Two-electron density-matrix bounds for triplet CoC⁺, (12e, 10o)

The bond length is set to 1.60 Å. H is the Coulomb Hamiltonian of 12 electrons in the 10 natural orbitals of a ³A₁ CASSCF/cc-pVDZ solution, with 10 inner orbitals (6 a₁, 2 b₁, 2 b₂) kept full. This finite model is defined by its integrals in double precision, and its lower bounds say nothing about the continuum.

Orbitals (C2v labels; main atomic weights):
1 (a₂): Co 3dδ
2 (a₁): σ on C; C 2s 87%
3 (a₁): σ; Co 3d 71%, C 2p 20%
4 (b₁), 5 (b₂): π; Co 3d 74%, C 2p 25%
6 (a₁): σ; C 2p 58%, Co 4s 24%
7 (a₁): Co 3dδ
8 (b₁), 9 (b₂): π*; C 2p 72%, Co 3d 24%
10 (a₁): σ*; Co 4s 53%, C 2p 17%, non-valence 20%

The determinant Φ with occupations |2222211000⟩ and unpaired spins up lies at −1418.6459 hartree. E is H's lowest triplet eigenvalue, in millihartree (mEh) from there, and −E will be called the correlation energy. How closely does each positivity condition bound E, and what does it forbid?

Energy bounds are rounded outwards (lower ones down, upper ones up). The gaps and percentages that follow come from the printed numbers, and are rounded down where marked ≥.

⟨H⟩ is linear in the one- and two-electron density matrices (the moments), so its minimum under conditions that every state obeys is a lower bound, here certified in interval arithmetic. The minimizing moments are called the optimum. With annihilators a, occupations n = a†a and their total N, ⟨B†B⟩ ≥ 0 for any linear combination B of monomials aa (D), a†a† (Q) or a†a (G). For aaa (T1) or a†aa (T2), the three-electron terms cancel in ⟨B†B + BB†⟩ ≥ 0. T2′ is ⟨B†B + CC†⟩ ≥ 0, where C is of type a†aa and B adds single annihilators to it. The moments are averaged over the triplet (Ψ's below, too), and obey the sum rules ⟨S²⟩ = 2 and ⟨X(N − 12)⟩ = 0 for X = 1 or a†a. So the 12 electrons form 20 singlet and 46 triplet pairs, and the 8 holes 9 and 19. The 755 distinct moments fill blocks of these sizes.
operators | A₁ | A₂ | B₁ | B₂
D, Q, spin 0 | 22 | 9 | 12 | 12
D, Q, spin 1 | 12 | 9 | 12 | 12
G, spin 0 | 34 | 18 | 24 | 24
G, spin 1 | 34 | 18 | 24 | 24
T1, spin 1/2 | 93 | 73 | 82 | 82
T1, spin 3/2 | 24 | 32 | 32 | 32
T2, spin 1/2 | 284 | 220 | 248 | 248
T2, spin 3/2 | 117 | 105 | 114 | 114

H couples Φ by V = 353 mEh to a function with occupations |2221111110⟩ that lies Δ = 1015 above it, so those two alone reach about Δ/2 − √(V² + Δ²/4) = −111. Full CI (5,154 ³A₁ functions) gives a state Ψ with the leading weights |2222211000⟩ 0.768, |2221111110⟩ 0.030, |2220211200⟩ 0.027, |2222011020⟩ 0.027, |2221211100⟩ 0.019, |2222111010⟩ 0.019 and occupations 1.994, 1.976, 1.902, 1.828, 1.828, 1.042, 1.005, 0.181, 0.181, 0.061. Another triplet lies only about 4.2 mEh higher, so an optimum may resemble a mixture of states more than Ψ. Ψ proves E ≤ −298.31 and is numerically exact, so a lower bound's gap to that is its own slack. Among cheaper upper bounds, CISD (215 functions) gives −242, CISDT (1,123 functions) gives −262 and CISDTQ (2,906 functions) gives −288.2, with excitations counted by orbital occupations.

In the ladder, Pauli caps each spin orbital at one electron. An eigenvalue is the least value of a condition's mean square over B with coefficients of norm 1, and the last column has those below −10⁻⁵ of the next two conditions, at each optimum.
conditions | E ≥ | gap | gap over −E | seconds | eigenvalues
D | −13929 | 13630.69 | 4569% | 0.3 | Q −5.0, G −30
D+Pauli | −11790 | 11491.69 | 3852% | 0.4 | Q −1.0, G −9.5
DQ | −4022 | 3723.69 | 1248% | 0.5 | G −3.0, T1 −0.50
DG | −455.4 | 157.09 | 53% | 0.6 | Q −0.23, T1 −0.21
DQG | −368.5 | 70.19 | 24% | 0.7 | T1 −0.035, T2 −0.061
DQG+T1 | −353.0 | 54.69 | 18% | 1.5 | T2 −0.032, T2′ −0.051
DQG+T2 | −327.4 | 29.09 | 9.8% | 11 | T1 −0.0047, T2′ −0.018
DQG+T1+T2 | −327.2 | 28.89 | 9.7% | 11 | T2′ −0.018
DQG+T1+T2′ | −312.06 | 13.75 | 4.6% | 12 | –

D alone lets orbital 3 [σ] hold 5.01 electrons, and Pauli closes 16% of the D gap.

The D+Pauli optimum violates Q, for example on orbitals 8, 9 [π*]. For B = a†₈↑a†₉↑, B†B = (1−n₈↑)(1−n₉↑) = 1 − n₈↑ − n₉↑ + n₈↑n₉↑ has the mean 0.835 in Ψ, but −0.774 in that optimum. In all, Q closes 68% of the D+Pauli gap. Imposing this inequality alone gives E ≥ −11766, or 0.3% of the gain from Q. All of Q on these 2 orbitals gives E ≥ −11743, or 0.6% of that gain.

The DQ optimum violates G, for example on orbitals 4, 5 [π] and 8, 9 [π*]. Take B₁ = a†₄↑a₈↑ and B₂ = a†₅↓a₉↓.
rounded mean of | Ψ | DQ
B₁†B₁ = (1−n₄↑)n₈↑ = n₈↑ − n₄↑n₈↑ | 0.074 | −0.405
B₂†B₂ = (1−n₅↓)n₉↓ = n₉↓ − n₅↓n₉↓ | 0.074 | −0.405
B₁†B₂ = a†₈↑a₄↑a†₅↓a₉↓ = −a†₅↓a†₈↑a₉↓a₄↑ | −0.028 | 1.886
The last column's −0.405 for B₁ is already impossible, and the cross term makes it worse. For B = B₁ − B₂, ⟨B†B⟩ = −0.405 − 0.405 − 2×1.886 = −4.582, against 0.204 in Ψ. In all, G closes 98% of the DQ gap. Imposing this 2×2 block alone gives E ≥ −4006, or 0.4% of the gain from G. All of G on these 4 orbitals gives E ≥ −3977, or 1.2% of that gain.

The DG optimum violates Q, for example on orbital 7 [Co 3dδ]. For B = a†₇↑a†₇↓, B†B = (1−n₇↑)(1−n₇↓) = 1 − n₇↑ − n₇↓ + n₇↑n₇↓ has the mean 0.001 in Ψ, but −0.123 in that optimum. In all, Q closes 55% of the DG gap. Imposing this inequality alone gives E ≥ −448.0, or 8.5% of the gain from Q.

The DQG optimum violates T1, for example on orbitals 2 [σ on C], 4 [π] and 8 [π*]. Take B₁ = a₄↑a₂↓a₂↑ and B₂ = a₈↓a₈↑a₄↑ (braces are anticommutators).
rounded mean of | Ψ | DQG
{B₁†, B₁} = n₂↑n₂↓n₄↑ + (1−n₂↑)(1−n₂↓)(1−n₄↑) = 1 − n₂↑ − n₂↓ − n₄↑ + n₂↑n₂↓ + n₂↑n₄↑ + n₂↓n₄↑ | 0.901 | 0.893
{B₂†, B₂} = n₄↑n₈↑n₈↓ + (1−n₄↑)(1−n₈↑)(1−n₈↓) | 0.006 | −0.002
{B₁†, B₂} = [n₄↑ + (1−n₄↑)]a†₂↑a†₂↓a₈↓a₈↑ = a†₂↑a†₂↓a₈↓a₈↑ | −0.049 | −0.083
The last column's −0.002 for B₂ is already impossible, and the cross term makes it worse. For B = B₁ + 7B₂, ⟨B†B + BB†⟩ = 0.893 − 49×0.002 − 14×0.083 = −0.367, against 0.509 in Ψ. In all, T1 closes 22% of the DQG gap. Imposing this 2×2 block alone gains next to nothing. All of T1 on these 3 orbitals gives E ≥ −368.3, or 1.3% of the gain from T1.

The DQG optimum violates T2, for example on orbitals 3 [σ], 4 [π], 8 [π*] and 10 [σ*]. Take B₁ = a†₃↓a₁₀↑a₄↑ and B₂ = a†₁₀↓a₁₀↑a₈↑.
rounded mean of | Ψ | DQG
{B₁†, B₁} = (1−n₃↓)n₄↑n₁₀↑ + n₃↓(1−n₄↑)(1−n₁₀↑) = n₃↓ − n₃↓n₄↑ − n₃↓n₁₀↑ + n₄↑n₁₀↑ | 0.072 | 0.089
{B₂†, B₂} = n₈↑n₁₀↑(1−n₁₀↓) + (1−n₈↑)(1−n₁₀↑)n₁₀↓ | 0.021 | 0.001
{B₁†, B₂} = [n₁₀↑ + (1−n₁₀↑)]a†₄↑a†₁₀↓a₈↑a₃↓ = a†₄↑a†₁₀↓a₈↑a₃↓ | −0.022 | −0.030
In the last column the cross term's size exceeds the Cauchy–Schwarz limit √(0.089×0.001) = 0.009. For B = B₁ + 2B₂, ⟨B†B + BB†⟩ = 0.089 + 4×0.001 − 4×0.030 = −0.027, against 0.068 in Ψ. In all, T2 closes 59% of the DQG gap. Imposing this 2×2 block alone gives E ≥ −368.1, or 1.0% of the gain from T2. All of T2 on these 4 orbitals gives E ≥ −367.8, or 1.7% of that gain.

The DQG+T1 optimum violates T2, for example on orbitals 2 [σ on C], 6 [σ] and 10 [σ*]. Take B₁ = a†₂↓a₁₀↑a₂↑ and B₂ = a†₂↓a₆↑a₂↑.
rounded mean of | Ψ | DQG+T1
{B₁†, B₁} = n₂↑(1−n₂↓)n₁₀↑ + (1−n₂↑)n₂↓(1−n₁₀↑) = n₂↓ − n₂↑n₂↓ + n₂↑n₁₀↑ − n₂↓n₁₀↑ | 0.0033 | 0.0004
{B₂†, B₂} = n₂↑(1−n₂↓)n₆↑ + (1−n₂↑)n₂↓(1−n₆↑) | 0.0037 | 0.0001
{B₁†, B₂} = [n₂↑(1−n₂↓) − (1−n₂↑)n₂↓]a†₁₀↑a₆↑ = (n₂↑ − n₂↓)a†₁₀↑a₆↑ | 0.0009 | 0.0030
In the last column the cross term's size exceeds the Cauchy–Schwarz limit √(0.0004×0.0001) = 0.0002. For B = B₁ − B₂, ⟨B†B + BB†⟩ = 0.0004 + 0.0001 − 2×0.0030 = −0.0055, against 0.0052 in Ψ. In all, T2 closes 47% of the DQG+T1 gap. Imposing this 2×2 block alone gives E ≥ −352.8, or 0.8% of the gain from T2. All of T2 on these 3 orbitals gives E ≥ −352.4, or 2.3% of that gain.

T2′ closes 52% of the DQG+T1+T2 gap. Its eigenvalue −0.018 at that optimum belongs to B = 0.55 a₅↑ − 0.49 a₉↑ − 0.13 n₉↑a₅↑ − 0.13 a†₄↑a₇↑a₁↑ − 0.13 n₉↓a₅↑ + …

The optima's moments, here and above, are uncertified. In this selection, n with no arrow counts both spins, and S is an orbital's spin.
rounded mean of | Ψ | DQG+T1+T2′ | DQG+T1 | DQG | DQ
n₁ | 1.994 | 1.827 | 1.680 | 1.761 | 1.944
n₂ | 1.976 | 1.971 | 1.957 | 1.941 | 1.193
n₃ | 1.902 | 1.878 | 1.860 | 1.848 | 1.061
n₄, n₅ | 1.828 | 1.800 | 1.783 | 1.793 | 1.013
n₆ | 1.042 | 1.006 | 1.036 | 1.000 | 1.516
n₇ | 1.005 | 1.213 | 1.314 | 1.239 | 1.022
n₈, n₉ | 0.181 | 0.218 | 0.252 | 0.270 | 1.003
n₁₀ | 0.061 | 0.069 | 0.082 | 0.084 | 1.232
a†₈↑a†₈↓a₄↓a₄↑ | −0.169 | −0.174 | −0.206 | −0.202 | −0.046
a†₁₀↑a†₁₀↓a₃↓a₃↑ | −0.063 | −0.068 | −0.093 | −0.094 | −0.023
a†₈↑a†₈↓a₂↓a₂↑ | −0.049 | −0.049 | −0.076 | −0.083 | 0.000
S₆·S₇ | 0.203 | 0.110 | 0.153 | 0.186 | −0.168
S₄·S₈ | −0.034 | −0.032 | −0.039 | −0.038 | 0.666

So −312.06 ≤ E ≤ −298.31. CISD provably holds at least 242/368.5 ≥ 65.6% of the correlation energy by DQG, and 242/312.06 ≥ 77.5% by DQG+T1+T2′.